Spectral gap of a quantum graph with twelve vertices and 13 wires

The wires are AB, DE of length 1; BC of length 2; AD, FH, FK, HL of length 3; AI, BJ, DG, EF, EG, GH of length 4. The Hamiltonian is −d²/dx², with ψ continuous and outgoing slopes that add up to zero at each vertex, so λ₁ = 0. Bound the gap λ₂. Does an extra wire raise it or lower it?

Bounds are rounded outwards (lower ones down, upper ones up). Percentages and ratios come from the printed bounds.

Cutting AB, AD, AI, BC, BJ, FK or HL disconnects the graph, so rearrangement compares it only with an interval of the same length 40 (Nicaise): λ₂ ≥ π²/1600 ≥ 0.00616.

From above, take ψ linear on each wire, with A = 8, B = 10, C = 10, D = 0, E = −2, F = −7, G = −4, H = −7, I = 10, J = 12, K = −7, L = −8.

wire | ℓ | ∫ψ′² | ∫ψ | ∫ψ²
AB | 1 | 4 | 9 | 244/3
AD | 3 | 64/3 | 12 | 64
AI | 4 | 1 | 36 | 976/3
BC | 2 | 0 | 20 | 200
BJ | 4 | 1 | 44 | 1456/3
DE | 1 | 4 | −1 | 4/3
DG | 4 | 4 | −8 | 64/3
EF | 4 | 25/4 | −18 | 268/3
EG | 4 | 1 | −12 | 112/3
FH | 3 | 0 | −21 | 147
FK | 3 | 0 | −21 | 147
GH | 4 | 9/4 | −22 | 124
HL | 3 | 1/3 | −45/2 | 169
all | 40 | 271/6 | −9/2 | 5677/3

With its mean removed, λ₂ ≤ (271/6)/(5677/3 − (−9/2)²/40) = 21680/908077 ≤ 0.02388.

On all such functions, ∫ψ′² − 0.021∫ψ² has the diagonal (1.527, 1.701, 0.486, 1.527, 1.437, 0.8467, 0.666, 0.8467, 0.222, 0.222, 0.3123, 0.3123) and the off-diagonals −1.0035 for ℓ = 1, −0.507 for ℓ = 2, −0.3438 for ℓ = 3 and −0.264 for ℓ = 4. Of its pivots 1.53, 1.04, 0.239, 1.35, 0.691, 0.746, 0.267, 0.242, −0.047, 1.10, 0.131, 0.062, one is negative, so these functions' gap exceeds 0.021. The rest of a general ψ vanishes at the vertices, adds its energy without a cross term, and costs at least π²/16. By Cauchy–Schwarz, 1/λ₂ ≤ 1/0.021 + 16/π², so λ₂ ≥ 0.02030. Dividing the wires into equal elements, the same two arguments give:

length | nodes | lower | upper | width/upper | time
1 | 39 | 0.022930 | 0.022985 | 0.24% | 2 ms
1/2 | 79 | 0.022938 | 0.022952 | 0.061% | 4 ms
1/4 | 159 | 0.0229398 | 0.0229432 | 0.015% | 20 ms
1/8 | 319 | 0.02294025 | 0.02294114 | 0.0039% | 80 ms

On a wire of length ℓ, a solution of energy k² is fixed by its end values, which allows an exact count. The number of levels below k² is Σ⌊kℓ/π⌋ plus the number of negative Gaussian pivots of the vertex matrix with diagonal Σ cot kℓ and off-diagonals −1/sin kℓ.

Here every kℓ is below π, so only the pivots count.

k | pivots, A to L | count
0.15146 | 10.0, 6.82, 1.55, 8.84, 4.47, 4.85, 1.57, 1.03, −1.24, 3.37, 0.731, 6.1×10⁻⁵ | 1
0.15147 | 10.0, 6.82, 1.55, 8.84, 4.47, 4.85, 1.57, 1.03, −1.24, 3.37, 0.730, −0.00057 | 2

The count alone gives 0.0229401 ≤ λ₂ ≤ 0.0229432, and its lower bound is 3.7 times the first one. The elements' best lower and upper bounds are sharper, so in all 0.02294025 ≤ λ₂ ≤ 0.02294114.

An extra wire adds both a connection and some length. The same count is repeated for four of the 66 pairs of vertices, starting where the trial ψ differs most.

added | ℓ | trial ψ at its vertices | new λ₂ ≥ | new λ₂ ≤ | change of midpoint
JL | 1 | 12, −8 | 0.045541 | 0.045543 | +99%
JL | 3 | 12, −8 | 0.041273 | 0.041274 | +80%
JL | 8 | 12, −8 | 0.033010 | 0.033011 | +44%
AF | 1 | 8, −7 | 0.055157 | 0.055158 | +140%
AF | 3 | 8, −7 | 0.043986 | 0.043987 | +92%
AF | 8 | 8, −7 | 0.032257 | 0.032258 | +41%
DF | 1 | 0, −7 | 0.027960 | 0.027961 | +22%
DF | 3 | 0, −7 | 0.026024 | 0.026025 | +13%
DF | 8 | 0, −7 | 0.023667 | 0.023668 | +3.2%
DE | 1 | 0, −2 | 0.023923 | 0.023924 | +4.3%
DE | 3 | 0, −2 | 0.023372 | 0.023374 | +1.9%
DE | 8 | 0, −2 | 0.023020 | 0.023022 | +0.35%

Among these, the largest rise is 140%, for AF of length 1.